The 4sσ level of NHe⁸⁺ at R = 3 bohr

An electron in ℝ³ has H = −½Δ − 7/r_A − 2/r_B in atomic units, with A and B fixed 3 apart. In ξ = (r_A+r_B)/3 and η = (r_B−r_A)/3, 4sσ has axial angular momentum m = 0, 3 nodes in ξ and no node in η. We enclose the 4sσ eigenvalue E.

Bounds are rounded outwards (lower ones down, upper ones up). Gaps and percentages come from the printed numbers, unless stated otherwise.

At R = 0 the level is the 4s state of charge 9, at −81/32. At large R, 4sσ becomes A's n = 4 parabolic state with n₁ = 3, n₂ = 0, at −49/32.

With E = −(2/9)p², 2r_Ar_B(H−E) splits into
X = −∂(ξ²−1)∂ + p²(ξ²−1) − 27ξ on ξ > 1 and Y = −∂(1−η²)∂ + p²(1−η²) − 15η on |η| < 1.
Let α be X's fourth eigenvalue, and β Y's lowest. Both grow with p, and they cancel at the p of 4sσ. So any p and λ with α ≥ λ ≥ −β prove E ≥ −(2/9)p², and the reverse inequalities prove the reverse.

For a lower bound take p = 2.93 and λ = 7.9, and put ν = 27/2p = 1350/293 and x = 5.86(ξ−1). Expand in Laguerre functions, f = e^(−x/2) Σ cₖLₖ(x). X is the diagonal 11.72(k+1/2) − ν(ν−1) − 27, plus D†D with D = x d/dx + x/2 − 1057/293. D†D is a sum of squares that link neighbouring k. Dropping the squares that reach k ≥ 5 can only lower X − 7.9. It leaves a diagonal tail ≥ 12.9 and this form, exact in the proof and rounded here:
−45.66c₀² − 33.94c₁² − 22.22c₂² − 10.50c₃² + 1.218c₄² + (3.608c₀ + c₁)² + (2.608c₁ + 2c₂)² + (1.608c₂ + 3c₃)² + (0.6075c₃ + 4c₄)².
Gaussian elimination, here and below on the exact form, gives the pivots −32.6 (c₀), −25.7 (c₁), −14.6 (c₂), 0.462 (c₃), 4.45 (c₄). Each negative one counts an eigenvalue under λ, and with 3 negative pivots, α ≥ 7.9.

On series Σ (2l+1)uₗPₗ(η) of Legendre polynomials, Y + 7.9 has the form Σ [(2l+1)(l²+l−7.1)uₗ² + 15(l+1)(uₗ−uₗ₊₁)² + 8.5849(l+1)(l+2)(uₗ−uₗ₊₂)²/(2l+3)]. Dropping the squares that reach l ≥ 6 leaves a tail ≥ 34.9 and this symmetric 6×6 band matrix:
l | diagonal | to l+1 | to l+2 | pivot
0 | 13.62 | −15 | −5.723 | 13.6
1 | 40.00 | −30 | −10.30 | 23.5
2 | 89.94 | −45 | −14.72 | 31.4
3 | 168.7 | −60 | −19.08 | 46.1
4 | 265.8 | −75 | – | 88.7
5 | 346.0 | – | – | 198
With no negative pivot, β ≥ −7.9 and E ≥ −(2/9)(2.93)² ≥ −1.908.

For an upper bound keep every square, but set the coefficients with k ≥ 5 or l ≥ 6 to zero, which can only raise α and β. At p = 2.91, λ = 7.7 and ν = 450/97, X − 7.7 gives
−45.76c₀² − 34.12c₁² − 22.48c₂² − 10.84c₃² + 0.7972c₄² + (3.639c₀ + c₁)² + (2.639c₁ + 2c₂)² + (1.639c₂ + 3c₃)² + (0.6392c₃ + 4c₄)² + (−0.3608c₄)²,
with pivots −32.5 (c₀), −25.8 (c₁), −14.7 (c₂), 0.209 (c₃), −14.3 (c₄), so α < 7.7. Y + 7.7 gives Σ [(2l+1)(l²+l−7.3)uₗ² + 15(l+1)(uₗ−uₗ₊₁)² + 8.4681(l+1)(l+2)(uₗ−uₗ₊₂)²/(2l+3)], which is about −17 at (u₀, u₁, u₂, u₃, u₄, u₅) = (15, 11, 6, 3, 1, 0). So β < −7.7 and E < −1.881.

Keeping N Laguerre and L Legendre terms, and tuning p, gives these bounds on E. The spreads are the distances between the two bounds on α, and on β, at the true p.
N | L | α spread | β spread | lower | upper | gap/(−E) | time
0 | 0 | – | – | −3.04 | none | – | 5 ms
5 | 2 | 0.003 | 10 | −2.25 | −1.67 | 31% | 8 ms
5 | 4 | 0.003 | 2 | −1.975 | −1.880 | 5.0% | 7 ms
5 | 6 | 0.003 | 0.04 | −1.8972 | −1.8947 | 0.13% | 6 ms
5 | 8 | 0.003 | 0.0002 | −1.89516 | −1.89500 | 0.0084% | 7 ms
6 | 8 | 8×10⁻⁵ | 0.0002 | −1.895109 | −1.895091 | 0.00095% | 6 ms
8 | 10 | 3×10⁻⁷ | 5×10⁻⁷ | −1.895094613 | −1.895094571 | 2.2×10⁻⁶% | 8 ms
The first row, with no squares, solves 14p + 13.5/p − 182.25/p² = 42. With long cuts but one whole group of squares omitted, the bound is −2.47 without D†D (30% too low), −2.04 without 15(1−η) (7.6% too low) and −2.03 without p²(1−η²) (7.1% too low).

Uncertified, the eigenfunctions of X and Y for 4sσ have ⟨ξ⟩ = 2.028, ⟨ξ²⟩ = 4.965, ⟨η⟩ = 0.865 and ⟨η²⟩ = 0.766. So ⟨1/r_A⟩ = (2/3)(2.028 + 0.865)/(4.965 − 0.766) = 0.459, ⟨1/r_B⟩ = (2/3)(2.028 − 0.865)/(4.965 − 0.766) = 0.185. Their unrounded values give ⟨−½Δ⟩ = 1.69 and, by the virial theorem, dE/dR = 0.068.

Going through the united atom's n = 4 shell, cuts that reach a gap of 0.01% before rounding give:
level | ξ, η nodes | p | N | L | E
4sσ | 3, 0 | 2.9 | 5 | 8 | [−1.8952, −1.8950]
4pσ | 2, 1 | 3.0 | 5 | 9 | [−2.0090, −2.0089]
4pπ | 2, 0 | 3.0 | 4 | 7 | [−1.9426, −1.9423]
4dσ | 1, 2 | 3.2 | 4 | 10 | [−2.3347, −2.3346]
4dπ | 1, 1 | 3.1 | 4 | 8 | [−2.1074, −2.1072]
4dδ | 1, 0 | 3.0 | 4 | 7 | [−2.0056, −2.0055]
4fσ | 0, 3 | 4.0 | 3 | 11 | [−3.5356, −3.5355]
4fπ | 0, 2 | 3.4 | 3 | 9 | [−2.5496, −2.5493]
4fδ | 0, 1 | 3.2 | 3 | 8 | [−2.2267, −2.2265]
4fφ | 0, 0 | 3.1 | 3 | 7 | [−2.0851, −2.0850]
This proves 4fσ < 4fπ < 4dσ < 4fδ < 4dπ < 4fφ < 4pσ < 4dδ < 4pπ < 4sσ.